Is there a complete gap above band 1 of a square lattice with plane group p4?

An atom in the infinite continuum has H = −∇² + V with

V = 5 (cos 2x + cos 2y) + 3 [cos(2x + y) + cos(x − 2y)].

Lengths are in units of a/2π and energies of (2πħ/a)²/2m, for a square of side a. Reciprocal vectors G = (h, j) have integer entries, and |G|² = h² + j². Bound Δ = min E₂(k) − max E₁(k), over the whole Brillouin zone of the primitive cell.

Bounds are rounded outwards (lower ones down, upper ones up), and squared distances are rounded up. Percentages and bounds on Δ come from the printed numbers, unless marked “before rounding” or “by slope”.

Term by term V ≥ −(5×2 + 3×2) = −16, and subdividing the cell proves V ≥ v = −12.1. Treated as separate oscillators (uncertified), the wells give no gap above band 1, to the digits shown.

well at (in units of π) | per primitive cell | V | curvatures κ | quanta √(2κ) | lowest level
(0.37, 0.54) | 4 | −12.0 | 23.3, 28.4 | 6.83, 7.54 | −4.8

Symmetry and time reversal leave 1/4 of the zone, a triangle with corners Γ = (0, 0), M = (1/2, 1/2) and M′ = (1/2, −1/2), where |k|² ≤ 1/2. Plane waves up to a cutoff give upper bounds. On the rest H(k) ≥ d(G) = (|G| − |k|max)² − 12.1. If every d exceeds −5.4, subtracting Σ V|G⟩⟨G|V/(d + 5.4) over them (Schur) gives a lower matrix, whose levels below −5.4 are lower bounds at every k. Where a coarse search puts the edges, the two matrices give:

G² up to | waves | least d | E₁ at M | E₂ at X = (1/2, 0)
2 | 9 | (√4 − 0.707)² − 12.1 ≈ −10.4 | ≤ −3.2175, no lower bound | ≤ −1.9581, no lower bound
5 | 21 | (√8 − 0.707)² − 12.1 ≈ −7.6 | ≤ −4.2990, no lower bound | ≤ −4.0852, no lower bound
13 | 45 | (√16 − 0.707)² − 12.1 ≈ −1.3 | [−6.4305, −5.3048] | [−6.2542, −5.2591]
29 | 97 | (√32 − 0.707)² − 12.1 ≈ 12.4 | [−5.5054, −5.4920] | [−5.4693, −5.4530]
53 | 177 | (√58 − 0.707)² − 12.1 ≈ 35.6 | [−5.499681, −5.499632] | [−5.462437, −5.462352]
90 | 293 | (√97 − 0.707)² − 12.1 ≈ 71.5 | [−5.4996676, −5.4996674] | [−5.4624144, −5.4624142]

With 293 waves, the symmetry points and corners show that Δ ≤ −5.4624 + 5.4997 = 0.0373:

k | levels for V = 0 | E₁ | E₂
Γ | 0, 1 (×4) | [−5.5157, −5.5156] | [−5.4538, −5.4537]
X = (1/2, 0) | 1/4 (×2) | [−5.5076, −5.5075] | [−5.4625, −5.4624]
M | 1/2 (×4) | [−5.4997, −5.4996] | [−5.4554, −5.4553]

In between, use that H(k) − |k|² is affine in k. Cut the domain into six cells and freeze the lowest state of each centre. Its energy is at least E₁ and convex in k, so the corners prove E₁ ≤ −5.4366:

corners | top Ritz value there
Γ, (1/4, 1/4), (1/2, 0) | −5.4492, −5.4818, −5.4366
Γ, (1/2, 0), (1/4, −1/4) | −5.4492, −5.4366, −5.4818
(1/4, −1/4), (1/2, −1/4), M′ | −5.4721, −5.4893, −5.4627
(1/4, −1/4), (1/2, 0), (1/2, −1/4) | −5.4724, −5.4737, −5.4896
(1/4, 1/4), (1/2, 1/4), (1/2, 0) | −5.4724, −5.4896, −5.4737
(1/4, 1/4), M, (1/2, 1/4) | −5.4721, −5.4627, −5.4893

For E₂, cut the domain afresh, and in each cell add to the lower matrix a large multiple of the projector on the centre's lowest state. That has rank one, so the least eigenvalue μ is still at most E₂. For any point c, μ − |k − c|² is concave in k, so its least value at the corners bounds the whole cell. With rounded entries this gives E₂ ≥ −5.5273:

corners | μ there | c | squared distance to c | least difference
Γ, (1/4, 0), (1/4, −1/4) | −5.4562, −5.4586, −5.4573 | (0.13, −0.12) | 0.0313, 0.0288, 0.0313 | −5.4886
Γ, (1/4, 1/4), (1/4, 0) | −5.4563, −5.4573, −5.4583 | (0.13, 0.12) | 0.0313, 0.0313, 0.0288 | −5.4886
(1/4, −1/4), (1/2, 0), M′ | −5.4586, −5.4648, −5.4644 | (0.5, −0.25) | 0.0625, 0.0625, 0.0625 | −5.5273
(1/4, 0), (1/4, 1/4), (1/2, 0) | −5.4589, −5.4575, −5.4665 | (0.38, 0.12) | 0.0313, 0.0338, 0.0288 | −5.4953
(1/4, 0), (1/2, 0), (1/4, −1/4) | −5.4585, −5.4672, −5.4576 | (0.38, −0.12) | 0.0313, 0.0288, 0.0338 | −5.4960
(1/4, 1/4), M, (1/2, 0) | −5.4585, −5.4643, −5.4634 | (0.5, 0.25) | 0.0625, 0.0625, 0.0625 | −5.5268

Conversely, E₁ ≥ −5.49966753 at M and E₂ ≤ −5.46241424 at X = (1/2, 0), so Δ ≤ 0.03725329. The slack is the distance to that, as a share of its size. Now bisect the worst cell repeatedly, each half keeping its parent's bound if that is better. Here the corner values and distances aren't rounded. For comparison, the last column uses only that √(E + 12.1) has slope at most 1 in k, with at least as many cells.

cells | max E₁ ≤ | min E₂ ≥ | Δ ≥ | slack | time | Δ ≥, by slope
1 + 1 | −5.2280 | −5.7268 | −0.4988 | 1439% | 78 ms | −5.3724
6 + 6 | −5.4366 | −5.5271 | −0.0905 | 343% | 0.6 s | −2.6571
24 + 24 | −5.4891 | −5.4747 | 0.0144 | 61% | 2.2 s | −1.3038
100 + 100 | −5.49937 | −5.46309 | 0.03628 | 2.6% | 9.4 s | −0.6256
400 + 400 | −5.49966744 | −5.46241443 | 0.03725301 | 0.00075% | 36 s | −0.2873

So 0.03725301 ≤ Δ ≤ 0.03725329, and the gap is complete. Before rounding, the cutoff's uncertainty in the two levels behind the upper bound makes up 65% of this interval. Discarding the cells whose bounds rule them out puts the maximum within 0.003 of M and the minimum within 0.01 of X = (1/2, 0), up to symmetry, so the gap is indirect.

The same proof at other depths gives:

V scaled by | max E₁ | min E₂ | Δ
0.25 | [−0.2169, −0.2168] | [−0.2621, −0.2620] | [−0.0453, −0.0451]
0.5 | [−1.6876, −1.6874] | [−1.6388, −1.6387] | [0.0486, 0.0489]
0.75 | [−3.4955, −3.4953] | [−3.4448, −3.4446] | [0.0505, 0.0509]
1 | [−5.49966753, −5.49966744] | [−5.46241443, −5.46241424] | [0.03725301, 0.03725329]

The gap opens between 0.25 and 0.5 times this depth.